A Schur complement for the quantum dimer model on a graph of ten sites and 18 bonds

The bonds ⟨ij⟩ are 1–2, 1–3, 1–4, 2–4, 2–5, 3–4, 3–6, 4–5, 4–6, 4–7, 5–7, 5–8, 5–9, 6–7, 7–9, 8–9, 8–10, 9–10. The states are the coverings of all sites by disjoint bonds. Each way of re-pairing two dimers has amplitude −t, and adds v to the energy of the covering that allows it. Enclose the lowest eigenvalue E₀ for
  (a) t = 3; v = 5
  (b) t = 2; v = 3
  (c) t = 1; v = 5

Bounds, including intermediate ones, are rounded outwards (lower ones down, upper ones up). Percentages come from the rounded numbers as printed.

(a) No off-diagonal element is positive, so by Perron–Frobenius some ground state is nonnegative and has every symmetry. The amplitudes are ψ₁ on [1–2 3–4 5–8 6–7 9–10], ψ₂ on [1–2 3–4 5–9 6–7 8–10], ψ₃ on [1–2 3–6 4–5 7–9 8–10], ψ₄ on [1–2 3–6 4–7 5–8 9–10], ψ₅ on [1–2 3–6 4–7 5–9 8–10], ψ₆ on [1–3 2–4 5–8 6–7 9–10], ψ₇ on [1–3 2–4 5–9 6–7 8–10], ψ₈ on [1–3 2–5 4–6 7–9 8–10], ψ₉ on [1–4 2–5 3–6 7–9 8–10]. On the amplitudes, H acts as
  (Hψ)₁ = 15ψ₁ − 3ψ₂ − 3ψ₄ − 3ψ₆
  (Hψ)₂ = −3ψ₁ + 15ψ₂ − 3ψ₅ − 3ψ₇
  (Hψ)₃ = 10ψ₃ − 3ψ₅ − 3ψ₉
  (Hψ)₄ = −3ψ₁ + 10ψ₄ − 3ψ₅
  (Hψ)₅ = −3ψ₂ − 3ψ₃ − 3ψ₄ + 15ψ₅
  (Hψ)₆ = −3ψ₁ + 10ψ₆ − 3ψ₇
  (Hψ)₇ = −3ψ₂ − 3ψ₆ + 10ψ₇
  (Hψ)₈ = 5ψ₈ − 3ψ₉
  (Hψ)₉ = −3ψ₃ − 3ψ₈ + 10ψ₉

Single out ψ₈, which has the lowest diagonal entry. Call its index a, and write Hₐₖ for the coefficient of ψₖ in (Hψ)ₐ. The block Q of the other amplitudes has no positive off-diagonal element. So for any positive vector u, it exceeds the diagonal matrix of the ratios dₖ = (Qu)ₖ/uₖ by a sum of squares. Eliminating those amplitudes then proves H ≥ E, if E is below every dₖ and Σₖ HₐₖHₖₐ/(dₖ − E) ≤ Hₐₐ − E. With u = (1, …, 1) the ratios are 6, 6, 4, 4, 6, 4, 4, 7, and E = 2.83 passes:
  9/(7 − 2.83) ≤ 2.1583 ≤ 5 − 2.83 = 2.17.

With u = (2, 2, 5, 3, 3, 2, 2, 7) the ratios are 9/2, 9/2, 4, 5, 5, 4, 4, 55/7, and E = 3.1 passes:
  9/(55/7 − 3.1) ≤ 1.8919 ≤ 5 − 3.1 = 1.9.

For an upper bound, ψ = (1, 1, 8, 2, 3, 1, 1, 26, 15) has Hψ = (3, 0, 26, 8, 12, 4, 4, 85, 48) and ⟨H⟩ = (3 + 208 + 16 + 36 + 4 + 4 + 2210 + 720)/(1 + 1 + 64 + 4 + 9 + 1 + 1 + 676 + 225) = 3201/982 ≤ 3.2597. Second-order perturbation theory, Hₐₐ − Σₖ HₐₖHₖₐ/(Hₖₖ − Hₐₐ), gives 5 − 9/5 = 3.2, within the bounds.

Hence 3.1 ≤ E₀ ≤ 3.2597, a gap of 9.2% of the trial energy's depth below the best unsymmetrized configuration (at 5). Numerically (uncertified) E₀ ≈ 3.2577, so the lower bound has 99% of the slack.

(b) Now
  (Hψ)₁ = 9ψ₁ − 2ψ₂ − 2ψ₄ − 2ψ₆
  (Hψ)₂ = −2ψ₁ + 9ψ₂ − 2ψ₅ − 2ψ₇
  (Hψ)₃ = 6ψ₃ − 2ψ₅ − 2ψ₉
  (Hψ)₄ = −2ψ₁ + 6ψ₄ − 2ψ₅
  (Hψ)₅ = −2ψ₂ − 2ψ₃ − 2ψ₄ + 9ψ₅
  (Hψ)₆ = −2ψ₁ + 6ψ₆ − 2ψ₇
  (Hψ)₇ = −2ψ₂ − 2ψ₆ + 6ψ₇
  (Hψ)₈ = 3ψ₈ − 2ψ₉
  (Hψ)₉ = −2ψ₃ − 2ψ₈ + 6ψ₉

Single out ψ₈. With u = (1, …, 1) the ratios are 3, 3, 2, 2, 3, 2, 2, 4, and E = 1.43 passes:
  4/(4 − 1.43) ≤ 1.5565 ≤ 3 − 1.43 = 1.57.

With u = (2, 2, 5, 3, 3, 2, 2, 7) the ratios are 2, 2, 2, 8/3, 7/3, 2, 2, 32/7, and E = 1.63 passes:
  4/(32/7 − 1.63) ≤ 1.3599 ≤ 3 − 1.63 = 1.37.

For an upper bound, ψ = (2, 2, 9, 3, 4, 2, 2, 25, 16) has Hψ = (4, 2, 14, 6, 8, 4, 4, 43, 28) and ⟨H⟩ = (8 + 4 + 126 + 18 + 32 + 8 + 8 + 1075 + 448)/(4 + 4 + 81 + 9 + 16 + 4 + 4 + 625 + 256) = 1727/1003 ≤ 1.7219. Second-order perturbation theory gives 3 − 4/3 ≈ 1.667, within the bounds.

Hence 1.63 ≤ E₀ ≤ 1.7219, a gap of 7.2% of the trial energy's depth below the best unsymmetrized configuration (at 3). Numerically E₀ ≈ 1.7202, so the lower bound has 98% of the slack.

(c) Now
  (Hψ)₁ = 15ψ₁ − ψ₂ − ψ₄ − ψ₆
  (Hψ)₂ = −ψ₁ + 15ψ₂ − ψ₅ − ψ₇
  (Hψ)₃ = 10ψ₃ − ψ₅ − ψ₉
  (Hψ)₄ = −ψ₁ + 10ψ₄ − ψ₅
  (Hψ)₅ = −ψ₂ − ψ₃ − ψ₄ + 15ψ₅
  (Hψ)₆ = −ψ₁ + 10ψ₆ − ψ₇
  (Hψ)₇ = −ψ₂ − ψ₆ + 10ψ₇
  (Hψ)₈ = 5ψ₈ − ψ₉
  (Hψ)₉ = −ψ₃ − ψ₈ + 10ψ₉

Single out ψ₈. With u = (1, …, 1) the ratios are 12, 12, 8, 8, 12, 8, 8, 9, and E = 4.76 passes:
  1/(9 − 4.76) ≤ 0.2359 ≤ 5 − 4.76 = 0.24.

With u = (1, 1, 1, 1, 1, 1, 1, 2) the ratios are 12, 12, 7, 8, 12, 8, 8, 19/2, and E = 4.78 passes:
  1/(19/2 − 4.78) ≤ 0.2119 ≤ 5 − 4.78 = 0.22.

For an upper bound, ψ = (0, 0, 1, 0, 0, 0, 0, 25, 5) has Hψ = (0, 0, 5, 0, −1, 0, 0, 120, 24) and ⟨H⟩ = (5 + 3000 + 120)/(1 + 625 + 25) = 3125/651 ≤ 4.8004. Second-order perturbation theory gives 5 − 1/5 = 4.8, within the bounds.

Hence 4.78 ≤ E₀ ≤ 4.8004, a gap of 10% of the trial energy's depth below the best unsymmetrized configuration (at 5). Numerically E₀ ≈ 4.8001, so the lower bound has 99% of the slack.